Effective mass along ∇x from the ground state's density, in a simple cubic lattice with space group Pa3̄

In the infinite continuum, H = −∇² + (∇²√ρ)/√ρ has ground state √ρ, where

ρ = 1 + 0.5 C₁ − 0.5 C₂
C₁ = cos x cos y cos z
C₂ = cos 2x sin 2y sin z + cyclic

For small k along ∇x the lowest band is φ|k|². Bound φ = m/m*, which is also a mean-field condensate's superfluid fraction at this density. “+ cyclic” adds the two images, under x → y → z → x, of all the terms before it in its sum.

Bounds and percentage ranges are rounded outwards (lower limits down, upper ones up). Percentages come from the printed numbers.

For periodic u, the state √ρ exp(iκ(x + u)) has energy κ²J, where J = ⟨ρ|∇(x + u)|²⟩ is a mean over the cell. The best u is exact to order κ², so φ = min J. Subdividing the cell proves 0.27 ≤ ρ ≤ 1.73, so φ ≥ 0.27. By Cauchy–Schwarz, any conserved current also gives a lower bound. A uniform one gives φ ≥ 1/⟨1/ρ⟩ ≥ 0.85, and straight streamlines (Leggett) the mean of each line's harmonic mean, φ ≥ 0.85. At fixed x, ρ averages to 1, so no u(x) improves on φ ≤ 1.

Any u has a residual r = ∇·ρ∇(x + u), and correcting it would lower J by exactly ⟨r (−∇·ρ∇)⁻¹ r⟩. Replacing ρ there by its extremes puts the minimum between J − R/0.27 and J − R/1.73, where R = ⟨r (−∇²)⁻¹ r⟩. These 35 waves are needed, with −∇²f = tf:

wave | t | mean square
f₁ = sin x cos y cos z | 3 | 1/8
f₂ = sin 2x sin 2y sin z | 9 | 1/8
f₃ = cos 2x sin y cos 2z | 9 | 1/8
f₄ = cos x cos 2y sin 2z | 9 | 1/8
f₅ = cos y sin z | 2 | 1/4
f₆ = cos x sin 2y cos z | 6 | 1/8
f₇ = sin x sin y sin 2z | 6 | 1/8
f₈ = cos 3y sin z | 10 | 1/4
f₉ = cos y sin 3z | 10 | 1/4
f₁₀ = cos 3x sin 2y cos z | 14 | 1/8
f₁₁ = sin 3x sin y sin 2z | 14 | 1/8
f₁₂ = sin x sin 3y sin 2z | 14 | 1/8
f₁₃ = cos x sin 2y cos 3z | 14 | 1/8
f₁₄ = sin 4x | 16 | 1/2
f₁₅ = cos 4x cos y sin z | 18 | 1/8
f₁₆ = cos x sin 4y cos z | 18 | 1/8
f₁₇ = sin x sin y sin 4z | 18 | 1/8
f₁₈ = cos 3y sin 3z | 18 | 1/4
f₁₉ = sin 4x cos 2y | 20 | 1/4
f₂₀ = sin 4x cos 2z | 20 | 1/4
f₂₁ = sin 3x sin 3y sin 2z | 22 | 1/8
f₂₂ = cos 3x sin 2y cos 3z | 22 | 1/8
f₂₃ = cos 4x cos 3y sin z | 26 | 1/8
f₂₄ = cos 4x cos y sin 3z | 26 | 1/8
f₂₅ = cos 3x sin 4y cos z | 26 | 1/8
f₂₆ = sin 3x sin y sin 4z | 26 | 1/8
f₂₇ = cos x sin 4y cos 3z | 26 | 1/8
f₂₈ = sin x sin 3y sin 4z | 26 | 1/8
f₂₉ = sin 4x cos 4y | 32 | 1/4
f₃₀ = sin 4x cos 4z | 32 | 1/4
f₃₁ = cos 4x cos 3y sin 3z | 34 | 1/8
f₃₂ = cos 3x sin 4y cos 3z | 34 | 1/8
f₃₃ = sin 3x sin 3y sin 4z | 34 | 1/8
f₃₄ = sin 4x cos 4y cos 2z | 36 | 1/8
f₃₅ = sin 4x cos 2y cos 4z | 36 | 1/8

∇x·∇C₁ = −f₁ and ∇x·∇C₂ = −2 f₂ + 2 f₃ + f₄. So u = 0 has r = −0.5 f₁ + f₂ − f₃ − 0.5 f₄ and R = 0.5²×(1/8)/3 + 1²×(1/8)/9 + 1²×(1/8)/9 + 0.5²×(1/8)/9 ≈ 0.04167, giving 0.845 ≤ φ ≤ 0.976, which gains nothing from below. Next vary u in f₂ and f₃.

−∇·(C₁∇f₂) = (3/4) f₇ + (5/4) f₁₁ + (5/4) f₁₂ + (7/4) f₂₁
−∇·(C₂∇f₂) = −(1/8) f₅ + (5/8) f₈ + (5/8) f₉ + f₁₄ + (9/8) f₁₅ + (9/8) f₁₆ − (9/8) f₁₈ − (5/4) f₂₀ − (13/8) f₂₃ − (13/8) f₂₄ − (13/8) f₂₅ − (13/8) f₂₇ − 2 f₂₉ + (17/8) f₃₁ + (17/8) f₃₂ + (9/4) f₃₄
−∇·(C₁∇f₃) = (3/4) f₆ + (5/4) f₁₀ + (5/4) f₁₃ + (7/4) f₂₂
−∇·(C₂∇f₃) = −(1/8) f₅ + (5/8) f₈ + (5/8) f₉ + f₁₄ − (9/8) f₁₅ + (9/8) f₁₇ − (9/8) f₁₈ − (5/4) f₁₉ + (13/8) f₂₃ + (13/8) f₂₄ − (13/8) f₂₆ − (13/8) f₂₈ + 2 f₃₀ − (17/8) f₃₁ + (17/8) f₃₃ − (9/4) f₃₅

With coefficients c₂ and c₃, J = 1 − 0.25 c₂ + 0.25 c₃ + 1.125 c₂² + 1.125 c₃². Near its minimum, u = 0.11 f₂ − 0.11 f₃ has J ≈ 0.9722 and
r = −0.5 f₁ + 0.01 f₂ − 0.01 f₃ − 0.5 f₄ + 0.04125 f₆ − 0.04125 f₇ + 0.06875 f₁₀ − 0.06875 f₁₁ − 0.06875 f₁₂ + 0.06875 f₁₃ + 0.12375 f₁₅ + 0.061875 f₁₆ − 0.061875 f₁₇ + 0.06875 f₁₉ − 0.06875 f₂₀ − 0.09625 f₂₁ + 0.09625 f₂₂ − 0.17875 f₂₃ − 0.17875 f₂₄ − 0.089375 f₂₅ + 0.089375 f₂₆ − 0.089375 f₂₇ + 0.089375 f₂₈ − 0.11 f₂₉ − 0.11 f₃₀ + 0.23375 f₃₁ + 0.116875 f₃₂ − 0.116875 f₃₃ + 0.12375 f₃₄ + 0.12375 f₃₅.
Then R ≈ 0.0156 (its largest parts being 67% from f₁, 22% from f₄ and 1.3% from f₃₁), so 0.914 ≤ φ ≤ 0.964. The best u has the symmetry of ∇x·∇ρ, and all such waves up to a cutoff give:

symmetrized waves in u | J ≤ | φ ≥ | φ ≤ | width/(1 − φ) | time
16 with t ≤ 9 | 0.9580 | 0.9488 | 0.9566 | 17% | 10 ms
38 with t ≤ 17 | 0.9576 | 0.9497 | 0.9564 | 15% | 1 ms
86 with t ≤ 29 | 0.9562 | 0.9526 | 0.9557 | 6.9% | 2 ms
193 with t ≤ 51 | 0.95517 | 0.95476 | 0.95511 | 0.78% | 4 ms
372 with t ≤ 80 | 0.955051 | 0.954990 | 0.955041 | 0.11% | 11 ms

So 1.047075 ≤ m*/m ≤ 1.047132. Second order in ρ − 1 gives 1 − 0.04167, which is provably too high, by 7.3% to 7.5% of 1 − φ.

Changing the modulation gives:

ρ | second order | certified φ
1 + 0.25 C₁ − 0.25 C₂ | 0.9896 | [0.9894, 0.9895]
1 − 0.5 C₂ | 0.9688 | [0.9669, 0.9670]
1 + 0.5 C₁ | 0.9896 | [0.9893, 0.9894]